Casimir bounds for Cr₈ as a pair of butterflies linked at the bodies

All 8 sites are Cr³⁺ (s = 3/2). H = Σ J Sᵢ·Sⱼ over 12 bonds (model values, cm⁻¹):
J = 20 on 1–2, 5–6
J = 12 on 1–5, 2–6
J = 8 on 1–3, 1–4, 2–3, 2–4, 5–7, 5–8, 6–7, 6–8
Bound E₀, the lowest of its 65,536 energies, by splitting H into solvable pieces.

Bounds are rounded outwards (lower ones down, upper ones up). Gaps, the slack and its shares come from the printed numbers.

If H is a sum of pieces, E₀ is at least the sum of their lowest eigenvalues. S(A) sums the spins on the sites A, so S(A)² = Σ s(s+1) + 2Σ Sᵢ·Sⱼ. Two such spins of sizes a and b, coupled to c (written a ⊗ b → c), have S(A)·S(B) = [c(c+1) − a(a+1) − b(b+1)]/2. Images are under the 16 symmetries generated by (7 8), (3 4), (1 2)(5 6) and (1 5)(2 6)(3 7)(4 8).

Minimizing each bond, E₀ ≥ −2×20×(3/2)×(3/2 + 1) − 8×8×(3/2)×(3/2 + 1) − 2×12×(3/2)×(3/2 + 1) = −480. That would need S₁·S(2,3,4,5) = −4×3.75 = −15, below its minimum −10.5.

A star is a site with some of its neighbours. A linear program shares the couplings among stars:
  6 S₁·S(2,3,4,5) ≥ −6×(3/2)×(6 + 1) = −63; likewise S₂·S(1,3,4,6), S₅·S(1,6,7,8) and S₆·S(2,5,7,8)
  2 S₁·S(2,3) ≥ −2×(3/2)×(3 + 1) = −12 [8 images]
Pairs in several pieces get their full J: 2×6 + 4×2 = 20 on 1–2; 6 + 2 = 8 on 1–3; 2×6 = 12 on 1–5 (and pairs equivalent by symmetry). So E₀ ≥ −4×63 − 8×12 = −348. No weights do better: ⟨Sᵢ·Sⱼ⟩ = −3.75 on 1–2, 5–6; −2.25 on 1–3, 1–4, 1–5, 2–3, 2–4, 2–6, 5–7, 5–8, 6–7, 6–8 obeys all such inequalities at this energy. But it makes S(1,2,3)² = 11.25 + 2×(−3.75 − 2×2.25) = −5.25, below its minimum 0.75.

Adding triangles:
  2 S₁·S(2,5) ≥ −2×(3/2)×(3 + 1) = −12; likewise S₂·S(1,6), S₅·S(1,6) and S₆·S(2,5)
  4 S(1,2,3)² ≥ 4×(1/2)×(3/2) = 3; likewise S(1,2,4)², S(5,6,7)² and S(5,6,8)²
  8 S₁·S₅ ≥ −8×(3/2)×(3/2 + 1) = −30; likewise S₂·S₆
Pairs in several pieces get their full J: 2×8 + 2×2 = 20 on 1–2; 8 + 2×2 = 12 on 1–5 (and pairs equivalent by symmetry). Subtract the squares' s(s+1) terms, 48×3.75 = 180. So E₀ ≥ −4×12 + 4×3 − 2×30 − 180 = −276. Bicliques such as S(1,2)·S(3,4) gain nothing.

S(A)², S(B)² and S(A)·S(B) commute, so mixed pieces are solvable too, bonded or not:
  1.8 S(1,2)·S(3,4,5,6) + 3.15 S(1,2)² + 0.15 S(3,4,5,6)² is least at 2 ⊗ 6 → 4: 1.8×(−14) + 3.15×6 + 0.15×42 = 0 [2 images]
  2.1 S₁·S(2,3,5) + 0.45 S(2,3,5)² is least at 3/2 ⊗ 7/2 → 2: 2.1×(−6.75) + 0.45×15.75 = −7.0875 [8 images]
  2.3 S(1,2)·S(3,4) + 2.5 S(1,2)² − 0.15 S(3,4)² is least at 1 ⊗ 3 → 2: 2.3×(−4) + 2.5×2 − 0.15×12 = −6 [2 images]
  −1.2 S₁·S(6,7) + 0.45 S(6,7)² is least at 3/2 ⊗ 2 → 7/2: −1.2×3 + 0.45×6 = −0.9 [8 images]
  −2.4 S₁·S₆ ≥ −2.4×(3/2)×(3/2) = −5.4; likewise S₂·S₅
Pairs in several pieces get their full J: 6.3 + 5 + 4×2.1 + 0.3 = 20 on 1–2; 2.3 + 2.1 + 1.8 + 2×0.9 = 8 on 1–3; 4×2.1 + 2×1.8 = 12 on 1–5; 2×1.8 + 4×0.9 − 4×1.2 − 2.4 = 0 on 1–6; 0.9 + 0.3 − 1.2 = 0 on 1–7; 0.3 − 0.3 = 0 on 3–4 (and pairs equivalent by symmetry). Subtract the squares' s(s+1) terms, 41.2×3.75 = 154.5. So E₀ ≥ −8×7.0875 − 2×6 − 8×0.9 − 2×5.4 − 154.5 = −241.2.

Any state's mean energy bounds E₀ from above. A collinear state with 2, 5 down frustrates 1–3, 1–4, 6–7, 6–8 and gives −2×45 − 2×27 − 4×18 + 4×18 = −144. In a coupled state Sᵢ acts as gᵢS(A) (projection theorem), with g = 1 at first. Joining A to B adds the energy K times the product S(A)·S(B), where K = Σ J gᵢgⱼ over the bonds between them:
  Align S(1,6) to 3: g = 1/2.
  Align S(2,5) to 3: g = 1/2.
  Align S(3,4,7,8) to 6: g = 1/4.
  S(1,6) with S(2,5), 3 ⊗ 3 → 1: product (2 − 12 − 12)/2 = −11, K = 2×20×(1/2)×(1/2) + 2×12×(1/2)×(1/2) = 16, energy −176; g scales by 1/2 and 1/2.
  S(1,2,5,6) with S(3,4,7,8), 1 ⊗ 6 → 5: product (30 − 2 − 42)/2 = −7, K = 8×8×(1/4)×(1/4) = 4, energy −28.
So E₀ ≤ −176 − 28 = −204, with S = 5.

method | certified E₀ | relative gap to −221.20
12 bonds | ≥ −480.00 | 117%
+ 48 stars | ≥ −348.00 | 57%
+ 4 triangles | ≥ −276.00 | 25%
+ 3 bicliques | ≥ −276.00 | 25%
22 pieces as above | ≥ −241.20 | 9.0%
best mixed pieces found (<0.1 s) | ≥ −241.15 | 9.0%
SDP, ⟨O†O⟩ ≥ 0 for O linear in the spins (7 moments, <0.1 s) | ≥ −288.01 | 30%
SDP, O quadratic (67 moments, <0.1 s) | ≥ −227.66 | 2.9%
collinear | ≤ −144.00 | 35%
coupled | ≤ −204.00 | 7.8%
matrix-product state (16 multiplets kept, S = 0, 0.4 s) | ≤ −221.20 | 0

Uncertified ⟨Sᵢ·Sⱼ⟩, averaged over images, in the matrix-product state (coupled state in brackets): −2.20 (−2.75) on 1–2, −1.07 (−0.44) on 1–3, −2.70 (−2.75) on 1–5. The last split's slack, −221.2 + 241.2 = 20, divides among its pieces by how far their means in that state (from unrounded correlations) exceed their minima:
piece | mean | minimum | share with images
2.1 S₁·S(2,3,5) + 0.45 S(2,3,5)² | −6.26 | −7.0875 | 33%
2.3 S(1,2)·S(3,4) + 2.5 S(1,2)² − 0.15 S(3,4)² | −3.87 | −6 | 21%
−2.4 S₁·S₆ | −3.73 | −5.4 | 17%
−1.2 S₁·S(6,7) + 0.45 S(6,7)² | −0.50 | −0.9 | 16%
1.8 S(1,2)·S(3,4,5,6) + 3.15 S(1,2)² + 0.15 S(3,4,5,6)² | 1.26 | 0 | 13%